Quantum Max Cut on a graph with 7 vertices and 13 edges

On 7 qubits, hᵢⱼ = (1 − SWAPᵢⱼ)/2 projects on a singlet. Bound the top eigenvalue λ of Σ hᵢⱼ over the 13 edges 1–2, 1–3, 1–4, 2–3, 2–4, 3–4, 3–5, 4–5, 4–6, 4–7, 5–6, 5–7, 6–7.

Bounds are rounded outwards (lower ones down, upper ones up). Percentages come from the printed bounds, and the share of λ that the matching achieves is rounded down.

Any state's score bounds λ from below. A maximum cut, {1,3,6,7} | {2,4,5}, misses 1–3, 2–4, 4–5, 6–7, and scores 9/2 as a product state. Singlets on the matching 1–3, 4–7, 5–6 leave 1/4 on the other edges, and score 3 + 10/4 = 5.5.

From above, a star of d edges has Σh ≤ (d+1)/2, so the positive parts of 2⟨h⟩ − 1 form a fractional matching. Its dual, yᵢ + yⱼ ≥ 1 with y = 1/2 on every vertex, gives λ ≤ (13 + 3.5)/2 = 8.25.

Squares of Hermitian operators are nonnegative, and expand by h² = h and {hᵢⱼ, hᵢₖ} = (hᵢⱼ + hᵢₖ − hⱼₖ)/2. Images are under the 8 symmetries generated by (6 7), (1 2) and (1 6)(2 7)(3 5).
  (9 − 5(h₁₃ + h₂₃ + h₃₄) − 3h₃₅)² = 81 − 32.5(h₁₃ + h₂₃ + h₃₄) − 22.5h₃₅ − 12.5(h₁₂ + h₁₄ + h₂₄) − 7.5(h₁₅ + h₂₅ + h₄₅), weight 6, 2 images
  (8 − 3(h₁₄ + h₂₄ + h₄₆ + h₄₇) − (h₃₄ + h₄₅))² ≤ 64 − 22.5(h₁₄ + h₂₄ + h₄₆ + h₄₇) − 8.5(h₃₄ + h₄₅) − 4.5(h₁₂ + h₆₇) − 1.5(h₁₃ + h₂₃ + h₅₆ + h₅₇) − 0.5h₃₅ (non-edges dropped), weight 4
  (3 − 2(h₁₂ + h₁₃ + h₂₃))² = 9 − 6(h₁₂ + h₁₃ + h₂₃), weight 12, 2 images
  (3 − 2(h₁₂ + h₁₄ + h₂₄))² = 9 − 6(h₁₂ + h₁₄ + h₂₄), weight 18, 2 images
The weighted sum is ≥ 0, with constant 2×6×81 + 4×64 + 2×12×9 + 2×18×9 = 1768. Dropping non-edges, each coefficient of −h should reach 273:
  1–2, 6–7: 6×12.5 + 4×4.5 + 12×6 + 18×6 = 273
  1–3, 2–3, 5–6, 5–7: 6×32.5 + 4×1.5 + 12×6 = 273
  1–4, 2–4, 4–6, 4–7: 6×12.5 + 4×22.5 + 18×6 = 273
  3–4, 4–5: 6×32.5 + 6×7.5 + 4×8.5 = 274
  3–5: 2×6×22.5 + 4×0.5 = 272, short by 1
Since h ≤ 1, λ ≤ (1768 + 1)/273 < 6.4799.

Diagonalization certifies 5.99999 ≤ λ ≤ 6.00001. Measured from the lower end, the stars are 38% off and these squares 8.0%. At level k of a hierarchy, a semidefinite program finds the best sum of squares of degree-k polynomials in Paulis or swaps:
  Pauli level 1 (7 moments): λ ≤ 7.0001, 17% off
  swap level 1 (30 moments): λ ≤ 6.1305, 2.2% off
  Pauli level 2 (30 moments): λ ≤ 6.0406, 0.68% off
  swap level 2 (50 moments, 0.3 s): λ ≤ 6.00001, <0.001% off

Uncertified ⟨h⟩ at swap level 1 (in brackets, one of several top eigenstates, symmetrized), for one edge of each symmetry class: 0.45 (0.50) on 1–2, 0.51 (0.46) on 1–3, 0.50 (0.46) on 1–4, 0.24 (0.33) on 3–4, 0.69 (0.67) on 3–5. The relaxation puts 7.518 on the 21 pairs within {1…7}, where a total spin ≥ 1/2 allows (7 − 1)(7 + 3)/8 = 7.5. That constraint alone gives 6.1266, closing 3% of the gap.

Total spin 7/2 scores 0. For each lower total spin S, the top eigenvalue, and its bound from swap level 1 with ⟨hS²⟩ = S(S+1)⟨h⟩ imposed:
  S = 5/2, irrep [6,1], dimension 7 − 1 = 6: 3.5; bound 3.501
  S = 3/2, irrep [5,2], dimension 21 − 7 = 14: x/2 ≈ 5.281, where x² − 17x + 68 = 0; bound 5.289
  S = 1/2, irrep [4,3], dimension 35 − 21 = 14: 6; bound 6.120
Only S = 1/2 has a bound reaching λ.

By the printed squares alone, the matching achieves 5.5/6.4799 ≥ 84.8% of λ.